Density-matrix conditions for a seven-site cluster with 11 bonds in the Hubbard model

The seven sites have one orbital each, and the 11 bonds are 1–2–3–4–5–6, 1–5, 2–4, 2–5, 2–6, 4–6 and 5–7. The Hamiltonian is H = −t Σ hᵢⱼ + U Σ nᵢ↑nᵢ↓, where hᵢⱼ = Σσ (c†ᵢσ cⱼσ + h.c.) hops along a bond. Here t = 1 and U = 3, so energies are in units of t.

We bound E₀, the lowest energy of this finite lattice model with seven electrons and any spin, by minimizing ⟨H⟩ under conditions that every two-electron density matrix obeys. The dual solutions are verified in interval arithmetic.

Bounds are rounded outwards (lower ones down, upper ones up, after a tiny safety margin that can shift even round values). Gaps, gains and their percentages come from the printed numbers.

The one-electron levels are −3.653, −0.850, −0.259, 0, 1.142, 1.746 and 1.874, so seven free electrons leave an open shell, with one in the orbital at 0. The best determinant found gives E₀ ≤ −4.759 and a Lanczos vector of spin 1/2 over 1225 determinants gives E₀ ≤ −5.385, a correlation energy of 0.626.

Averaged over spin rotations, the one- and two-electron density matrices have 665 distinct entries, which fix ⟨H⟩ and are tied by ⟨Σnᵢ⟩ = 7 and ⟨c†c(Σnᵢ − 7)⟩ = 0. Condition D asks for ⟨A†A⟩ ≥ 0 for every combination A of products cc, which gives blocks of 28 singlet and 21 triplet pairs. Alone, it lets all 21 electron pairs take the ground state of two electrons with the one-body terms divided by 6. That energy is at least −1.0243 for a singlet and −0.7505 for a triplet, so E₀ ≥ 21×(−1.0243) = −21.5103. This puts 6.38 electrons in one orbital.

Q does the same for c†c†, and G for c†c less a constant, with 49 charge and 49 spin operators. T1 and T2 ask for ⟨A†A + AA†⟩ ≥ 0 with A made of ccc or of c†cc, in which three-electron terms cancel; T2 has 343 spin-½ and 147 spin-3/2 operators.

conditions | largest block | seconds | E₀ ≥ | gap/correlation energy
DQ | 28 | 0.3 | −6.529 | 183%
DG | 49 | 0.4 | −5.810 | 68%
DQG | 49 | 0.5 | −5.718 | 53%
DQG + T1 | 112 | 1.1 | −5.544 | 25%
DQG + T2 terms within a bond | 73 | 0.6 | −5.716 | 53%
DQG + T2 terms on any two sites | 133 | 0.9 | −5.630 | 39%
DQG + T1 + T2 | 343 | 15 | −5.470 | 14%
DQG at Sᶻ = ½, without the spin average | 97 | 6.8 | −5.632 | 39%

The optima found violate the missing conditions by these lowest eigenvalues, for A with a unit vector of coefficients over distinct products of spin orbitals.

optimum | Q (singlet, triplet) | G (charge, spin) | T1 (spin ½, 3/2) | T2 (spin ½, 3/2)
D | −2.3, −2.3 | −2.4, −16 | −2.4, −2.4 | −16, −16
DQ | imposed | −0.25, −0.25 | −0.11, −0.082 | −0.35, −0.31
DG | −0.079, −0.0090 | imposed | −0.11, −0.028 | −0.13, −0.046
DQG | imposed | imposed | −0.043, −0.023 | −0.058, −0.042
DQG + T1 | imposed | imposed | imposed | −0.013, −0.015

A most violated T2 operator at the DQG optimum has 0.3%, 53.0% and 46.7% of its weight on one, two and three sites. Of the 0.248 that T1 and T2 gain together, T1 alone brings 70% and T2 within bonds 1%. Taking one block out of DQG lowers its unrounded bound by 0.186 for G's spin block, 0.088 for Q's singlets, 0.069 for D's singlets, 0.047 for G's charge block, 0.003 for D's triplets and 0.001 for Q's triplets. Some of the uncertified optimal moments compare with the trial state's as follows.

moment | DQ | DQG | all five | trial state
⟨n₁⟩ | 1.085 | 1.098 | 1.101 | 1.107
⟨n₂⟩ | 0.950 | 0.935 | 0.949 | 0.956
⟨n₃⟩ | 1.025 | 1.036 | 1.027 | 1.022
⟨n₄⟩ | 0.946 | 0.932 | 0.937 | 0.937
⟨n₅⟩ | 0.974 | 0.969 | 0.974 | 0.976
⟨n₁↑n₁↓⟩ | 0.131 | 0.176 | 0.189 | 0.202
⟨n₂↑n₂↓⟩ | 0.072 | 0.105 | 0.131 | 0.142
⟨n₃↑n₃↓⟩ | 0.087 | 0.131 | 0.138 | 0.142
⟨n₄↑n₄↓⟩ | 0.069 | 0.100 | 0.118 | 0.126
⟨n₅↑n₅↓⟩ | 0.087 | 0.130 | 0.150 | 0.157
⟨h₁₂⟩ | 1.268 | 1.144 | 1.216 | 1.274
⟨h₁₅⟩ | 0.704 | 0.775 | 0.736 | 0.725
⟨h₂₃⟩ | 0.875 | 0.878 | 0.873 | 0.863
⟨h₂₄⟩ | 0.467 | 0.507 | 0.448 | 0.433
⟨h₂₅⟩ | 0.480 | 0.495 | 0.460 | 0.450
⟨S₁·S₂⟩ | −0.575 | −0.284 | −0.310 | −0.326
⟨S₁·S₅⟩ | −0.177 | −0.119 | −0.107 | −0.101
⟨S₂·S₃⟩ | −0.292 | −0.178 | −0.175 | −0.163
⟨S₂·S₄⟩ | −0.045 | −0.015 | 0.013 | 0.023
natural occupation 3 | 1.835 | 1.708 | 1.735 | 1.778
natural occupation 4 | 1.010 | 1.052 | 1.029 | 1.003
natural occupation 5 | 0.126 | 0.212 | 0.215 | 0.194

As U varies, the first three rungs give these lower bounds.

U | best determinant | trial spin | E₀ ≤ | DQ | DG | DQG | last gap/correlation energy
−4 | −17.736 | 1/2 | −18.290 | −84.001 | −19.538 | −19.467 | 212%
1 | −7.791 | 1/2 | −7.883 | −8.134 | −7.955 | −7.932 | 53%
2 | −6.146 | 1/2 | −6.505 | −7.208 | −6.743 | −6.681 | 49%
4 | −3.797 | 1/2 | −4.509 | −5.999 | −5.088 | −4.976 | 66%
8 | −2.000 | 1/2 | −2.616 | −4.624 | −3.358 | −3.245 | 102%
16 | −1.002 | 1/2 | −1.387 | −3.256 | −1.958 | −1.887 | 130%